Rydberg blockade on an 18-site patch of the square lattice, at detuning Δ = 1

18 atoms sit on a square grid of spacing 1 (dots are empty):
  1  2  .  3
  4  5  6  7
  8  9 10 11
 12 13 14 15
 16  . 17 18
A radius of 2.1 blockades 63 pairs. No such pair may be doubly excited. In units of half the Rabi frequency, H = −Σ σˣᵢ − Δk on the allowed configurations, where k counts excited atoms and Δ = 1. Bound the lowest energy E₀.

Bounds, including those on Hψ/ψ, ⟨k⟩ and the cliques' levels, are rounded outwards (lower ones down, upper ones up). Widths come from the printed bounds.

Keeping the blockade only inside the cliques {1,2,4}, {3,6,7,11}, {5,8,9,10,13}, {12,16}, {14,15,17,18} enlarges the space, which can only lower the energy. Each clique is then a superatom whose drive grows as √size, with lowest level −(1 + √(1 + 4×5))/2 > −2.792, −(1 + √(1 + 4×4))/2 > −2.562, −(1 + √(1 + 4×3))/2 > −2.303 and −(1 + √(1 + 4×2))/2 = −2, so E₀ ≥ −2.792 − 2×2.562 − 2.303 − 2 = −12.219.

Off-diagonal elements are ≤ 0, so E₀ ≥ min Hψ/ψ for any ψ > 0 (Barta). The N(k) configurations with k excitations leave at most F(k) atoms free to be excited. Take ψ = 0.68ᵏ. Then Hψ/ψ (last column) is lowest for an excited set that leaves the most free:
k | N | such a set | its free atoms | F | −k/0.68 − k − 0.68F ≥
0 | 1 | {} | {1…18} | 18 | −12.24
1 | 18 | {1} | {3,6,7,9…18} | 13 | −11.32
2 | 90 | {1,3} | {9,10,12…18} | 9 | −11.07
3 | 146 | {1,3,16} | {9,10,14,15,18} | 5 | −10.82
4 | 67 | {1,3,9,16} | {15,18} | 2 | −11.25
5 | 6 | {1,3,9,15,16} | {} | 0 | −12.36
So this ψ gives E₀ ≥ −12.36. From above, ψ = 0.65ᵏ weights the rows by N×0.4225ᵏ ≈ 1, 7.61, 16.1, 11.0, 2.13, 0.0808. The unrounded weights give ⟨k⟩ ≥ 2.1561, so E₀ ≤ −(1 + 2/0.65)⟨k⟩ ≤ −8.79.

Now let ψ be any function of k. Barta gives E₀ ≥ −11.12 if every ratio r(k) = ψ(k+1)/ψ(k) has F(k)r(k) ≤ 11.12 − k − k/r(k−1). Rounding each down:
  r(0) = 11.12/18 → 0.617
  r(1) = (11.12 − 1 − 1/0.617)/13 → 0.653
  r(2) = (11.12 − 2 − 2/0.653)/9 → 0.673
  r(3) = (11.12 − 3 − 3/0.673)/5 → 0.732
  r(4) = (11.12 − 4 − 4/0.732)/2 → 0.827
and finally 11.12 − 5 − 5/0.827 ≈ 0.074 ≥ 0. This is a tridiagonal eigenproblem with squared off-diagonals (k+1)F(k) = 18, 26, 27, 20, 10. Rayleigh's upper bound replaces F(k) by its mean (k+1)N(k+1)/N(k), giving 18, 2²×90/18 ≈ 20.0, 3²×146/90 ≈ 14.6, 4²×67/146 ≈ 7.34, 5²×6/67 ≈ 2.24.

Or each excited atom brings its own factor:
atoms | neighbours | factor | true occupation ≈
1, 18 | 1: {2,4,5,8} | 0.89 | 0.47
3, 16 | 3: {2,6,7,11} | 0.92 | 0.45
2, 17 | 2: {1,3,4,5,6,9} | 0.54 | 0.03
7, 12 | 7: {3,5,6,10,11,15} | 0.61 | 0.11
4, 15 | 4: {1,2,5,6,8,9,12} | 0.6 | 0.08
8, 11 | 8: {1,4,5,9,10,12,13,16} | 0.54 | 0.01
5, 14 | 5: {1,2,4,6…10,13} | 0.49 | 0.03
6, 13 | 6: {2,3,4,5,7,9,10,11,14} | 0.39 | 0.03
9, 10 | 9: {2,4,5,6,8,10…14} | 0.71 | 0.18
Of the 328 configurations, none is worse than the first of these three:
  {2,8,11,17} excited, none free: −4 − 4/0.54 ≥ −11.408
  {2,7,8,14} excited, none free: −4 − 2/0.54 − 1/0.61 − 1/0.49 ≥ −11.384
  {1,3,10,12,18} excited, none free: −5 − 2/0.89 − 1/0.92 − 1/0.71 − 1/0.61 ≥ −11.382
So E₀ ≥ −11.408, against −12.36 with one factor.

Barta's and Rayleigh's bounds, each optimized separately, with parameters counted after symmetry and widths relative to the 4.4404 that driving provably gains below −5:
  ψ(k), from the two tridiagonal eigenvalues (5 parameters): [−11.1131, −8.8920], 50%
  a factor per excited atom (9 parameters): [−11.3792, −9.3720], 45%
  × a function of k (13 parameters): [−10.1565, −9.3962], 17%
  × a factor per free atom (22 parameters): [−9.6866, −9.4335], 5.7%
  × pair factors at distance 2 in the blockade graph (55 parameters, 0.1 s): [−9.5518, −9.4367], 2.6%
  eigenvector (all 328 configurations): [−9.4405, −9.4404]

Elsewhere ψ(k) gives [−3.63, −3.33] at Δ = −4, [−8.59, −6.99] at Δ = 0, [−14.34, −11.74] at Δ = 2 and [−100.50, −100.11] at Δ = 20. For large Δ the ends approach −5Δ − 10/Δ and −5Δ − 2.24/Δ.